A particle in a polyiamond of 32 triangles

·· ·· ·· ▼A ▲B ·· ·· ·· ·· ··
▼C ▲D ▼E ▲F ▼G ▲H ▼I ▲J ·· ··
·· ▼K ▲L ▼M ▲N ▼O ▲P ▼Q ▲R ▼S
▼T ▲U ▼V ▲W ▼X ▲Y ▼Z ▲a ▼b ··
·· ·· ·· ▼c ▲d ▼e ·· ▼f ·· ··

These equilateral triangles of side 1 are joined along their common edges. Bound the lowest eigenvalue λ₁ of the continuum −∇² with hard walls. How much must be known about the higher levels?

Bounds are rounded outwards (lower ones down, upper ones up), and the tabulated levels μ are rounded down and Ritz values up. Gaps come from the printed bounds.

The area is 8√3, so Faber–Krahn gives λ₁ ≥ 1.311. Along the three lattice directions, chord lengths ℓ are at most (5, 5, 4) in O, P and Z; (5, 4, 4) in G, H, L, M, N, V, W, X and Y; (4, 4, 4) in F. Each chord costs at least π²/ℓ², |∇ψ|² is 2/3 of the three squared derivatives' sum, and no triangle, listed or not, has a smaller Σ1/ℓ² than the first, so λ₁ ≥ (2π²/3)(1/25 + 1/25 + 1/16) ≥ 0.9376.

Crouzeix–Raviart functions are linear on each triangle and match only at edge midpoints. Their lowest level μ obeys μu = 16u − 4s, where s sums u over the other edges of an edge's two triangles. By Collatz–Wielandt, the largest s/u for any positive u on the 38 inner edges bounds μ from below:

edge | u | s | s/u ≤
AB | 10 | 33 | 3.300
BG | 33 | 10 + 54 + 56 = 120 | 3.637
CD | 11 | 19 + 19 = 38 | 3.455
DE | 19 | 11 + 19 + 39 = 69 | 3.632
DK | 19 | 11 + 19 + 38 = 68 | 3.579
EF | 39 | 19 + 54 + 68 = 141 | 3.616
FG | 54 | 33 + 39 + 68 + 56 = 196 | 3.630
FM | 68 | 39 + 54 + 67 + 86 = 246 | 3.618
GH | 56 | 33 + 54 + 42 + 75 = 204 | 3.643
HI | 42 | 56 + 75 + 21 = 152 | 3.620
HO | 75 | 56 + 42 + 91 + 83 = 272 | 3.627
IJ | 21 | 42 + 33 = 75 | 3.572
JQ | 33 | 21 + 62 + 37 = 120 | 3.637
KL | 38 | 19 + 67 + 52 = 138 | 3.632
LM | 67 | 68 + 38 + 52 + 86 = 244 | 3.642
LV | 52 | 38 + 67 + 31 + 52 = 188 | 3.616
MN | 86 | 68 + 67 + 91 + 87 = 313 | 3.640
NO | 91 | 75 + 86 + 87 + 83 = 331 | 3.638
NX | 87 | 86 + 91 + 68 + 72 = 317 | 3.644
OP | 83 | 75 + 91 + 62 + 72 = 300 | 3.615
PQ | 62 | 33 + 83 + 72 + 37 = 225 | 3.630
PZ | 72 | 83 + 62 + 65 + 51 = 261 | 3.625
QR | 37 | 33 + 62 + 17 + 23 = 135 | 3.649
RS | 17 | 37 + 23 = 60 | 3.530
Rb | 23 | 37 + 17 + 27 = 81 | 3.522
TU | 9 | 31 | 3.445
UV | 31 | 52 + 9 + 52 = 113 | 3.646
VW | 52 | 52 + 31 + 68 + 37 = 188 | 3.616
WX | 68 | 87 + 52 + 37 + 72 = 248 | 3.648
Wc | 37 | 52 + 68 + 15 = 135 | 3.649
XY | 72 | 87 + 68 + 65 + 42 = 262 | 3.639
YZ | 65 | 72 + 72 + 42 + 51 = 237 | 3.647
Ye | 42 | 72 + 65 + 16 = 153 | 3.643
Za | 51 | 72 + 65 + 27 + 22 = 186 | 3.648
ab | 27 | 23 + 51 + 22 = 96 | 3.556
af | 22 | 51 + 27 = 78 | 3.546
cd | 15 | 37 + 16 = 53 | 3.534
de | 16 | 42 + 15 = 57 | 3.563

So μ ≥ 16 − 4×135/37 = 52/37, from QR and Wc. Liu's bound 1/λ₁ ≤ 1/μ + (0.1893h)² allows for what such functions miss on triangles of side h. With h = 1 it gives λ₁ ≥ 1.338. From above, take a continuous piecewise linear ψ with these values on the lattice with h = 1/2, where dots lie on the wall:

             ·   ·   ·
               ·   1   ·
 ·   ·   ·   ·   ·   4   ·   ·   ·
   ·   2   4   7  10  10   8   5   ·
     ·   4   9  14  17  16  13   7   ·   ·   ·
       ·   7  14  19  20  18  13   7   2   ·
 ·   ·   ·   9  16  19  19  15  10   4   ·
   ·   1   4   9  14  15  12   8   5   ·
     ·   ·   ·   7  10   8   ·   2   ·
               ·   4   4   ·   ·   ·
                 ·   ·   ·       ·

With Σψ² = 5384 and Σψψ′ = 14365 over neighbouring pairs, λ₁ ≤ 32(16152 − 14365)/(16152 + 14365) ≤ 1.874. On finer meshes, the same two methods give:

h | edges | μ | lower | upper | gap/upper | time
1/2 | 172 | 1.6266 | 1.603 | 1.865 | 14% | 8 ms
1/4 | 728 | 1.686 | 1.679 | 1.775 | 5.4% | 20 ms
1/8 | 2992 | 1.710 | 1.708 | 1.745 | 2.1% | 40 ms
1/16 | 12128 | 1.7195 | 1.719 | 1.734 | 0.87% | 0.5 s (also bounding λ₂ to λ₅)

The finest mesh also proves λ₂ ≥ ρ = 3.77. For a normalized trial state u of energy Λ < ρ and a field σ with div σ = −Λu, let η² = ∫|σ − ∇u|². Lehmann–Goerisch gives 1/λ₁ ≤ 1/Λ + ρη²/(Λ²(ρ − Λ)).

degree | triangles | η² | lower | upper Λ | gap/upper | time
2 | 128 | 0.026 | 1.697 | 1.745 | 2.8% | 10 ms
4 | 128 | 0.0065 | 1.718 | 1.7302 | 0.71% | 20 ms
2 | 256, graded | 0.0036 | 1.7226 | 1.7293 | 0.39% | 10 ms
4 | 384, graded | 3.1×10⁻⁵ | 1.726056 | 1.726114 | 0.0034% | 40 ms

Keep degree 4 without grading, whose lowest Ritz values are 1.7302, 3.792, 4.682 and 6.439. With n states, ρ must bound level n + 1 and exceed the n-th of these.

n | source of ρ | ρ | λ₁ ≥ | gap/1.7302
1 | two equal discs (Krahn–Szegő) | 2.62 | 1.711 | 1.1%
1 | h = 1/2 | 3.45 | 1.717 | 0.76%
1 | h = 1/4 | 3.67 | 1.717 | 0.76%
1 | h = 1/16 | 3.77 | 1.718 | 0.71%
2 | h = 1/16 | 4.65 | 1.719 | 0.65%
4 | h = 1/16 | 7.92 | 1.7218 | 0.49%